Sums of squares for a spin-½ chain with XIZ, YXY and YY terms

Each site n ∈ ℤ has a spin ½, with Pauli matrices Xₙ, Yₙ, Zₙ, and

H = Σₙ [XₙZₙ₊₂ + 0.5 YₙXₙ₊₁Yₙ₊₂ + 2 YₙYₙ₊₁].

Bound the ground-state energy per site, e, by writing H as a constant plus squares.

Bounds are rounded outwards (lower ones down, upper ones up), but values after ≈ are rounded to the nearest. Gaps come from the printed numbers.

Term by term, e ≥ −3.5. Anticommuting terms do better: (X₁Z₃ + 0.5Y₂X₃Y₄ + 2Y₂Y₃)² = 5.25, so e ≥ −√5.25 ≥ −2.292.

A square A†A has a nonnegative mean, and a Pauli string's lies in [−1, 1]. Write ≃ for equality once summed over translates.
A = 9 + 4Y₂Y₃ + 4Y₃Y₄ + 3X₁Z₃ + X₃Z₅ + 2Y₂X₃Y₄ has A†A = 127 + 72Y₂Y₃ + 72Y₃Y₄ + 54X₁Z₃ + 32Y₂Y₄ + 18X₃Z₅ + 36Y₂X₃Y₄ + 4Y₂Y₄Z₅ ≃ 127 + 144Y₁Y₂ + 72X₁Z₃ + 32Y₁Y₃ + 36Y₁X₂Y₃ + 4Y₁Y₃Z₄.
The summand of H is then ≃ (1/72) A†A − 127/72 − (4/9) Y₁Y₃ − (1/18) Y₁Y₃Z₄, so e ≥ −127/72 − 4/9 − 1/18 = −163/72 ≈ −2.2639.

A better choice:
B = 12 − X₃ + 6Y₂Y₃ + 5Y₃Y₄ + 3X₁Z₃ + 2X₃Z₅ + 3Y₂X₃Y₄ has B†B = 228 − 24X₃ − 4Z₅ + 144Y₂Y₃ + 120Y₃Y₄ + 72X₁Z₃ + 54Y₂Y₄ + 48X₃Z₅ + 72Y₂X₃Y₄ + 12Y₂Y₄Z₅ ≃ 228 − 24X₁ − 4Z₁ + 264Y₁Y₂ + 120X₁Z₃ + 54Y₁Y₃ + 72Y₁X₂Y₃ + 12Y₁Y₃Z₄.
C = 7 + 2X₃ + 3Y₂Y₃ + iY₁X₃ − 3Y₁Y₃ + 2X₃Z₅ + Y₁X₂Y₃ − Y₂X₃Y₄ has C†C = 78 − 6X₂ + 28X₃ − 6Z₃ + 8Z₅ − 18Y₁Y₂ + 2X₂Z₃ + 42Y₂Y₃ − 42Y₁Y₃ − 4Y₂Y₄ + 28X₃Z₅ + 14Y₁X₂Y₃ + 6Y₁Y₂Z₃ − 14Y₂X₃Y₄ − 4Y₂Y₄Z₅ − 2Y₁Z₂Z₃Y₄ ≃ 78 + 22X₁ + 2Z₁ + 2X₁Z₂ + 24Y₁Y₂ + 28X₁Z₃ − 46Y₁Y₃ + 6Y₁Y₂Z₃ − 4Y₁Y₃Z₄ − 2Y₁Z₂Z₃Y₄.
D = 2 + Y₂Y₃ + 6iZ₂Y₃ − iY₁X₃ − 3X₂Z₄ + 7Y₁X₂Y₃ + Y₂X₃Y₄ has D†D = 101 − 12X₂ + 84Y₁Y₂ − 14X₂Z₃ + 4Y₂Y₃ − 12X₂Z₄ + 28Y₁X₂Y₃ − 2Y₁Y₂Z₃ + 4Y₂X₃Y₄ − 36Y₂Y₃Z₄ − 6Z₂X₃X₄ − 42Y₁Y₃Z₄ + 14Y₁Z₂Z₃Y₄ ≃ 101 − 12X₁ − 14X₁Z₂ + 88Y₁Y₂ − 12X₁Z₃ + 32Y₁X₂Y₃ − 38Y₁Y₂Z₃ − 6Z₁X₂X₃ − 42Y₁Y₃Z₄ + 14Y₁Z₂Z₃Y₄.
The summand of H is then ≃ 0.00652 B†B + 0.0076 C†C + 0.0011 D†D − 2.19046 + 0.00248 X₁ + 0.01088 Z₁ + 0.0002 X₁Z₂ − 0.00048 Y₁Y₂ + 0.018 X₁Z₃ − 0.00248 Y₁Y₃ − 0.00464 Y₁X₂Y₃ − 0.0038 Y₁Y₂Z₃ + 0.0066 Z₁X₂X₃ − 0.00164 Y₁Y₃Z₄ − 0.0002 Y₁Z₂Z₃Y₄, so e ≥ −2.24186, after subtracting the sizes of the leftover strings.

Matrix-product states of bond dimension χ give e ≤ −2.032 (χ = 2), −2.063 (χ = 4), −2.0951 (χ = 8) and −2.0952 (χ = 16 to 32). From its unrounded means, the best has ⟨B†B⟩ = 7.59, ⟨C†C⟩ = 4.2 and ⟨D†D⟩ = 15.6. With their weights these contribute 0.049 + 0.032 + 0.017 = 0.098 to its excess of about 0.147 over −2.24186, and the leftover strings the rest. The best product state found has −2.0322, which puts the correlation energy at about 0.0630. Gaps to −2.0952 below are fractions of that.

A semidefinite program finds the best squares built from all strings, of limited length, in a window of sites, with leftover terms of H bounded by their size:

most factors | most sites spanned | window | strings | e ≥ | gap | time
1 | 1 | 4 | 13 | −3.5 | 22× | 0.02 s
1 | 1 | 12 | 37 | −3.5 | 22× | 0.03 s
2 | 2 | 4 | 40 | −2.269 | 276% | 0.04 s
2 | 2 | 10 | 112 | −2.157 | 98% | 0.5 s
2 | 3 | 6 | 100 | −2.123 | 44% | 0.3 s
3 | 3 | 4 | 112 | −2.269 | 276% | 0.2 s
3 | 3 | 6 | 208 | −2.1042 | 14% | 3 s
2 | 3 | 10 | 184 | −2.117 | 35% | 3 s

So −2.1042 ≤ e ≤ −2.0952. The lower bound comes from the row (3, 3, 6), by a separate certificate that is not printed. The row (2, 3, 6) falls from −2.123 to −2.130 when the squares may not use YₙYₙ₊₁ anywhere, −2.130 without YₙYₙ₊₂, −2.129 without the identity, −2.128 without YₙXₙ₊₁, −2.127 without Zₙ, −2.127 without Xₙ, −2.126 without Yₙ and −2.125 without XₙYₙ₊₂. Other strings, which it uses no more than these, were not tested.

uncertified mean | best row's optimum | trial state
XₙZₙ₊₂ | −0.156 | −0.129
YₙXₙ₊₁Yₙ₊₂ | −0.130 | −0.128
YₙYₙ₊₁ | −0.942 | −0.951
Xₙ | −0.127 | −0.125
Zₙ | 0.034 | 0.030
XₙZₙ₊₁ | 0.005 | 0.004
YₙYₙ₊₂ | 0.960 | 0.965
YₙYₙ₊₁Zₙ₊₂ | −0.016 | −0.015
ZₙXₙ₊₁Xₙ₊₂ | 0.048 | 0.032